The lowest S level of three bosons on a centre of charge 4, by a homotopy in the repulsion

Three identical spinless bosons of unit mass and charge −1 move around a fixed charge Z = 4. In the continuum and in atomic units, H = Σᵢ(pᵢ²/2 − 4/rᵢ) + Σᵢ<ⱼ 1/rᵢⱼ. The sector S has L = 0 and even parity, with multiplets at E₁ ≤ E₂ ≤ …. Enclose E₁, starting from the fact that E₅ and the levels below it are at least what they would be without repulsion.

Bounds on energies are rounded outwards (lower ones down, upper ones up), with the limit on Z rounded down. Gaps and distances come from the printed numbers.

In lengths 1/Z, H/Z² = H₀ + λV, where H₀ is hydrogenic, V is the repulsion and λ = 1/Z. As V ≥ 0, each level eₖ(λ) rises with λ, so a lower bound proved at one λ holds at all larger ones. Near λ = 0:
k | configuration | eₖ(0) | slope
1 | 1s³ | −3/2 ≥ −1.50000 | 1.8750
2 | 1s²2s | −9/8 ≥ −1.12500 | 1.0886
3 | 1s²3s | −19/18 ≥ −1.05556 | 0.8355
4 | 1s²4s | −33/32 ≥ −1.03125 | 0.7449
5 | 1s²5s | −51/50 ≥ −1.02000 | 0.7024

Temple's inequality needs a lower bound on e₂ above the trial energy. To first order, e₁ passes e₂(0) at Z = 1.8750/0.37500 = 5.00. So we start higher, from ρ = e₅(0), and raise λ, if there's room, until the level beneath has nearly reached ρ. The Lehmann–Goerisch method, in ball arithmetic, then bounds all levels under ρ from below, and the best bound so far on the top one is the next ρ. The trial functions are sums of Gaussians exp(−Σ aᵢⱼ rᵢ·rⱼ), projected on S.

1. λ = 0.0145, with ρ = −1.02000 ≤ e₅. First order would put e₄ at −1.0204. With 360 Gaussians (70 s) the Ritz values are −1.47298, −1.10934, −1.04351 and −1.02050, and the lower bounds −1.47299, −1.10935, −1.04354 and −1.02142. The top Ritz value is 0.00050 below ρ, and the new bound on e₄ is 0.00092 below that.
2. λ = 0.041, with ρ = −1.02142 ≤ e₄. First order would put e₃ at −1.0213. With 320 Gaussians (54 s) the Ritz values are −1.42447, −1.08136 and −1.02189, and the lower bounds −1.42448, −1.08138 and −1.02253. The top Ritz value is 0.00047 below ρ, and the new bound on e₃ is 0.00064 below that.
3. λ = 0.0991, with ρ = −1.02253 ≤ e₃. First order would put e₂ at −1.0171. With 280 Gaussians (43 s) the Ritz values are −1.32207 and −1.02295, and the lower bounds −1.32208 and −1.02351. The top Ritz value is 0.00042 below ρ, and the new bound on e₂ is 0.00056 below that.

So E₂ ≥ −1.02351Z² for every Z ≤ 10.0. The chain has kept 97% of the distance from e₂(0) to e₅(0). With this ρ, one vector of 240 Gaussians, reoptimized for each Z, gives the following, where gaps are relative to the upper bound's rise above e₁(0).
Z | e₁ ≤ | distance below ρ | e₁ ≥ | gap
4 | −1.081246 | 0.057736 | −1.081250 | 0.00096%
5 | −1.157035 | 0.133525 | −1.157037 | 0.00058%
7 | −1.248513 | 0.225003 | −1.248515 | 0.00080%

For Z = 4, multiplying by 16 gives −17.3000000 ≤ E₁ ≤ −17.2999360 and E₂ − E₁ ≥ 0.92. The bare e₂(0) would have been 0.044 too low. No such chain can start above H₀'s continuum, which is no higher than −1 in this sector. To first order e₁ gets there at Z = 3.8.